The one-dimensional soft-Coulomb model of H₄

Four electrons on a continuous line repel by w(r) = 1/√(r² + 1), in atomic units. Fixed nuclei of charges 1, 1, 1 and 1 at x = −3, −1, 1 and 3 attract each with v(x) = −1/√((x + 3)² + 1) − 1/√((x + 1)² + 1) − 1/√((x − 1)² + 1) − 1/√((x − 3)² + 1). E is the lowest singlet, and E′ the lowest triplet. Nuclear repulsion is not included.

Bounds, including those on v, orbital energies and Onsager's cost, are rounded outwards (lower ones down, upper ones up). Gaps and the percentage recovered come from the printed numbers.

Cutting the line at ±15 with Neumann conditions can only lower E, and v ≥ −0.273 outside. With one, two, three or four electrons out there, their repulsion dropped and the rest bounded as below, the energy is at least −4.358 − 0.273 = −4.631, −3.433 − 2 × 0.273 = −3.979, −1.979 − 3 × 0.273 = −2.798 or −4 × 0.273 = −1.092. So a lower bound for |x| < 15 holds on the whole line, up to −4.631.

At the nuclei, v(1) = −1/√17 − 1/√5 − 1 − 1/√5 = −2.137 and v(3) = −1/√37 − 1/√17 − 1/√5 − 1 = −1.854. Inside the cuts, orbitals 1 to 6 have energies of at least −1.979, −1.710, −1.409, −1.101, −0.792, −0.609. Dropping w gives E ≥ −2 × 1.979 − 2 × 1.710 = −7.378.

Onsager: w is positive definite, so the four electrons with countercharges 0.9, 0.8, 0.8 and 0.9 at −3, −1, 1 and 3 have energy ≥ 0, self-terms included. In place of their repulsion, v becomes −0.1/√((x + 3)² + 1) − 0.2/√((x + 1)² + 1) − 0.2/√((x − 1)² + 1) − 0.1/√((x − 3)² + 1), at a cost of ½(4 + 0.9² + 0.8² + 0.8² + 0.9²)w(0) + 2.08w(2) + 1.44w(4) + 0.81w(6) ≤ 4.863. The new levels inside the cuts give E ≥ −2 × 0.282 − 2 × 0.148 − 4.863 = −5.723, recovering 66% of w's effect (about 2.52).

A preliminary trial state gives E ≤ −4.85. Bazley's inequality w ≥ P[P(w + c)⁻¹P]⁻¹P − c holds for any projection P and shift c > 0. If P keeps the orbital products with energy under the cutoff −4.85 + 6c, all others stay at or above −4.85, and a finite matrix gives the bound. Projected singly, the pairs in the orbitals (1,1,2,2), even or odd under exchange, would trade means for harmonic means:
pair | number | ⟨w⟩ | 1/⟨1/(w + 0.02)⟩ − 0.02
(1,1) even | 1 | 0.623 | 0.518
(1,2) odd | 3 | 0.500 − 0.140 ≈ 0.360 | 0.313
(1,2) even | 1 | 0.500 + 0.140 ≈ 0.640 | 0.539
(2,2) even | 1 | 0.495 | 0.350
First order is about −7.378 + 0.623 + 3 × 0.360 + 0.640 + 0.495 ≈ −4.540. The cutoff −4.73 keeps 197 singlets and gives −4.869. The best trial state's main configurations in the first eight orbitals have these uncertified weights.
orbitals | energy | in that matrix's lowest state | in the best trial state
(1,1,2,2) | −2 × 1.979 − 2 × 1.710 = −7.378 | 0.5978 | 0.5901
(1,1,2,4) | −2 × 1.979 − 1.710 − 1.101 = −6.769 | 0.1704 | 0.1727
(1,2,2,3) | −1.979 − 2 × 1.710 − 1.409 = −6.808 | 0.1467 | 0.1455
(1,1,3,3) | −2 × 1.979 − 2 × 1.409 = −6.776 | 0.0321 | 0.0331
(1,1,2,6) | −2 × 1.979 − 1.710 − 0.609 = −6.277 | 0.0103 | 0.0107
(1,2,3,4) | −1.979 − 1.710 − 1.409 − 1.101 = −6.199 | 0.0094 | 0.0096
(1,2,2,5) | −1.979 − 2 × 1.710 − 0.792 = −6.191 | 0.0086 | 0.0089
all others | – | 0.0247 | 0.0294

Rayleigh–Ritz with walls at ±15 gives upper bounds, and gaps are relative to w's effect, 2.52.
c | cutoff | Neumann states | lower | upper | gap | time
0.02 | −4.73 | 197 | −4.869 | −4.855 | 0.56% | 0.24 s
0.15 | −3.95 | 583 | −4.8625 | −4.8575 | 0.20% | 0.56 s
0.3 | −3.05 | 1576 | −4.8603 | −4.8581 | 0.087% | 3.1 s
With fewer states, Neumann cuts at ±5 give −4.941 inside but only −5.399 outside, and walls there give −4.760. Neumann cuts at ±8 give −4.863 inside but only −4.896 outside, and walls there give −4.857. Altogether −4.8603 ≤ E ≤ −4.8581.

The same method encloses the other state.
state | bound without w (inside the cuts) | main orbitals and weight | lower | upper | minus E
lowest triplet | −7.077 | (1,1,2,3), 64% | −4.7269 | −4.7230 | [0.1312, 0.1373]

Moving the four nuclei gives:
spacings | nuclear repulsion | that plus E | E′ − E
1, 1, 1 | 3w(1) + 2w(2) + w(3) = 3.3320 | [−2.5848, −2.5781] | [0.1850, 0.2318]
1.5, 1.5, 1.5 | 3w(1.5) + 2w(3) + w(4.5) = 2.5135 | [−2.8347, −2.8298] | [0.1857, 0.1976]
2, 2, 2 | 3w(2) + 2w(4) + w(6) = 1.99111 | [−2.8692, −2.8669] | [0.1312, 0.1373]
2.5, 2.5, 2.5 | 3w(2.5) + 2w(5) + w(7.5) = 1.6386 | [−2.8319, −2.8269] | [0.0775, 0.0908]
3.5, 3.5, 3.5 | 3w(3.5) + 2w(7) + w(10.5) = 1.2018 | [−2.7311, −2.7282] | [0.0239, 0.0305]
So along this path the total has a local minimum between (1.5, 1.5, 1.5) and (2.5, 2.5, 2.5).